Gap of an Ising-like XXZ ferromagnet on the honeycomb lattice with a site on every edge

Spins ½ sit on the honeycomb lattice with a site on every edge (each corner site has 3 neighbours; each edge site has 2 neighbours). H sums a term h over the bonds: P + (1/2)Q, where P projects on |↑↑⟩ − |↓↓⟩ and Q on the singlet. Bound the least nonzero level Δ in the limit of large tori.

All bounds are rounded outwards (lower ones down, upper ones up). The percentage width comes from the printed bounds.

In Pauli matrices, h = 3/8 − (3/8)XX′ + (1/8)YY′ + (1/8)ZZ′. The two uniform products of |↑⟩ ± |↓⟩ have zero energy, and overlap by 0 per site.

Upper bounds. Call one ground state's spin 0 and the orthogonal spin 1. Then h gives 01 the energy 3/4, with amplitude 1/4 for 01 ↔ 10. Waves of a few flips become orthogonal to both ground states on large tori. One flip spread evenly over all sites costs 12/5 × 1 = 12/5. The normalized uniform waves of one flip on corner sites and one flip on edge sites have the matrix [[9/4,√6/4], [√6/4,3/2]], whose lowest level gives Δ ≤ 1.16. The best one-flip Bloch wave found gives Δ ≤ 1.16.

Lower bounds come from H² ≥ γH. In H², products of disjoint bonds are ≥ 0, and adjacent ones obey {h,h′} ≥ −c(h + h′), with c set by the worse parity sector of three spins:
on ↑↑↑, ↓↓↑, ↓↑↓, ↑↓↓: h + h′ = [[4,−2,0,−2], [−2,3,−1,0], [0,−1,2,−1], [−2,0,−1,3]]/4, {h,h′} = [[8,−6,4,−6], [−6,4,−3,5], [4,−3,2,−3], [−6,5,−3,4]]/16, c = 1/12
Also (1/2)h ≤ h² ≤ h. So each bond is left with γ = 1/2 − 3 × 1/12, and Δ ≥ 1/4.

Knabe's argument squares the star of bonds at each site, which counts each adjacent pair once and each h² twice. The star of 3 at corner sites has gap (3 − √3)/2 ≥ 0.633 and the star of 2 at edge sites has gap (9 − √17)/8 ≥ 0.609. Then each bond is left with γ = 0.633 + 0.609 − 1, and Δ ≥ 0.242.

A semidefinite program instead splits H² − γH, sharing out its nearby products and each P and Q among clusters so that every cluster's operator is ≥ 0:
clusters added | shapes so far | unknown weights | Δ ≥ | seconds
three connected sites | 2 | 4 | 0.583 | 0.01
a site with its neighbours and all their mutual bonds | 3 | 7 | 0.643 | 0.02
all connected sets of 4 | 4 | 16 | 0.710 | 0.03
all connected sets of 5 | 7 | 42 | 0.718 | 0.07
Without the products of disjoint bonds, the last row would give 0.654.

So 0.718 ≤ Δ ≤ 1.16, a width of 38% of the upper bound.